The Hartree–Fock weight in CuS, from energy moments

CuS has a bond of 2.10 Å, with z pointing from Cu to S. Ĥ is the Coulomb Hamiltonian of 5 electrons (40 more are frozen) in 11 orbitals: 11σ² 5π³ of Hartree–Fock (ROHF) in def2-TZVP, and the 8 virtual combinations with the largest summed exchange integrals with them. Its rounded integrals define a finite-basis problem, not the continuum one. Energies are in mEh, with totals counted from E(ROHF) = −2036.467 Eh. The spin-averaged Fock levels are 11σ −352 (79% on S), 5π −322/−159, 6π 693/703, 12σ 720, 2δ 733/739, 13σ 1142 and 7π 1284/1380. Percentages are uncertified weights of orbitals on atoms and, below, of vectors in excitations i → a of the ROHF determinant (only the largest are listed).

ψ is the lowest of 1365 ²B₂ states (in C₂v), with energy E₀. Bound w = |⟨Φ|ψ⟩|², for the ROHF determinant Φ, from its Lanczos coefficients a_k (diagonal) and b_k, which encode its energy moments, and a sharp floor under the second level. Bounds are rounded outwards. Widths are taken from the printed bounds; other table entries, intermediate steps and diagnostics use unrounded values.

As exceptions, (V/D)², the share of the variance and the share of the slack come from the printed numbers.

The second ²B₂ level (97% 5π → 6π), rounded down, is β = 552. A verified Cholesky factorization of Ĥ − β plus a rank-one term proves that only ψ lies below it (this step needs the whole matrix, and is not timed below). So w is Φ's whole weight below 552. These are the heaviest excitations in ψ, each with the norm V and mean energy D of its part of ĤΦ, and the first-order weight (V/D)² (all uncertified):
excitation | coupling V | energy D | (V/D)² | weight in ψ
11σ 5π → 6π 2δ | 151 | 1543 | 0.0096 | 0.0070
11σ 5π → 6π 12σ | 149 | 1599 | 0.0087 | 0.0059
5π² → 2δ² | 122 | 1517 | 0.0065 | 0.0048
5π² → 6π² | 101 | 1418 | 0.0051 | 0.0037
11σ² → 6π² | 87 | 1483 | 0.0034 | 0.0025

Their V² make up 58% of the variance, b₁² = 367.06². With a₁ = 0, Cantelli's inequality gives w ≥ 552²/(552² + 367.06²) ≈ 0.693. Next, a₂ = 2075.15, so the Ritz values are 1037.575 ∓ √(1037.575² + 367.06²) = −63.01 and 2138.16. As E₀ is below the first, averaging (Ĥ − 2138.16)² in Φ gives w ≤ (367.06² + 2138.16²)/2201.17² ≈ 0.972 (Gauss). For the other side, the pivots of the Lanczos matrix minus β start from d₁ = −552, with d₂ = 2075.15 − 552 + 367.06²/552 = 1767.2. Closing the chain with a* = β + b₂²/d₂ = 552 + 673.19²/1767.2 = 808.4 makes β an eigenvalue, with the levels −81.8, 552 and 2413.4 (Gauss–Radau) and the lowest eigenvector (1, −0.2228, 0.1685). No spectrum with these moments has less weight below β (Chebyshev–Markov–Stieltjes), so w ≥ 1/(1 + 0.2228² + 0.1685²) ≈ 0.927.

Repeating this for 7 steps (16 ms to find a_k and b_k), the lowest levels also enclose E₀ (Lehmann, Ritz). The last column uses the uncertified w = 0.96482:
k | a_k | b_k | d_k | a* | E₀ ≥ | E₀ ≤ | w ≥ | w ≤ | width/(1 − w)
1 | 0 | 367 | −552 | 308 | −244.1 | 0 | 0.693 | 1 | 8.7
2 | 2075 | 673 | 1767 | 808 | −81.8 | −63.0 | 0.927 | 0.972 | 1.3
3 | 3147 | 1208 | 2339 | 1176 | −70.1 | −67.3 | 0.9578 | 0.9661 | 0.24
4 | 4251 | 1251 | 3076 | 1061 | −68.17 | −67.85 | 0.9639 | 0.9651 | 0.034
5 | 3899 | 1862 | 2838 | 1774 | −67.991 | −67.921 | 0.96462 | 0.96492 | 0.0085
6 | 3789 | 1465 | 2015 | 1617 | −67.959 | −67.942 | 0.964765 | 0.964850 | 0.0024
7 | 4117 | 1208 | 2500 | 1135 | −67.9493 | −67.9468 | 0.964816 | 0.964831 | 0.00043

At k = 3, 85% of the slack is in the lower bound, whose spectrum puts 0.013 at 552. The true second level has 2.4×10⁻⁷, and the heaviest excited levels have 0.0027 at 1715 (43% 11σ² → 12σ 2δ), 0.013 at 1750 (20% 11σ 5π → 6π 2δ) and 0.0057 at 1751 (35% 11σ 5π → 6π 13σ), uncertified. Lowering β to 242 or 56 would leave w ≥ 0.940 or 0.846. Knowing E₀ = −67.95 would give Eckart's w ≥ 552/619.95 ≈ 0.890, and Gordon's w ≤ 1/(1 + (67.95/367.06)²) ≈ 0.967, and then [0.9593, 0.9651] at k = 2, [0.96411, 0.96488] at k = 3 and [0.964740, 0.964839] at k = 4.

Varying Cu–S, with new orbitals each time:
Cu–S | b₁ | a₂ | b₂ | β | w ≥ (Cantelli) | w at k = 2 | w later | heaviest excitation
1.80 Å | 350 | 2051 | 642 | 552 | 0.713 | [0.934, 0.974] | [0.96678, 0.96772] at k = 4 | 0.67% 11σ 5π → 6π 2δ
2.10 Å | 367 | 2075 | 673 | 552 | 0.693 | [0.927, 0.972] | [0.9639, 0.9651] at k = 4 | 0.70% 11σ 5π → 6π 2δ
2.30 Å | 374 | 2055 | 662 | 550 | 0.683 | [0.925, 0.970] | [0.9621, 0.9634] at k = 4 | 0.70% 11σ 5π → 6π 2δ
2.50 Å | 377 | 2030 | 651 | 548 | 0.678 | [0.923, 0.969] | [0.9609, 0.9622] at k = 4 | 0.71% 11σ 5π → 6π 2δ

So w falls at each step up to 2.30 Å.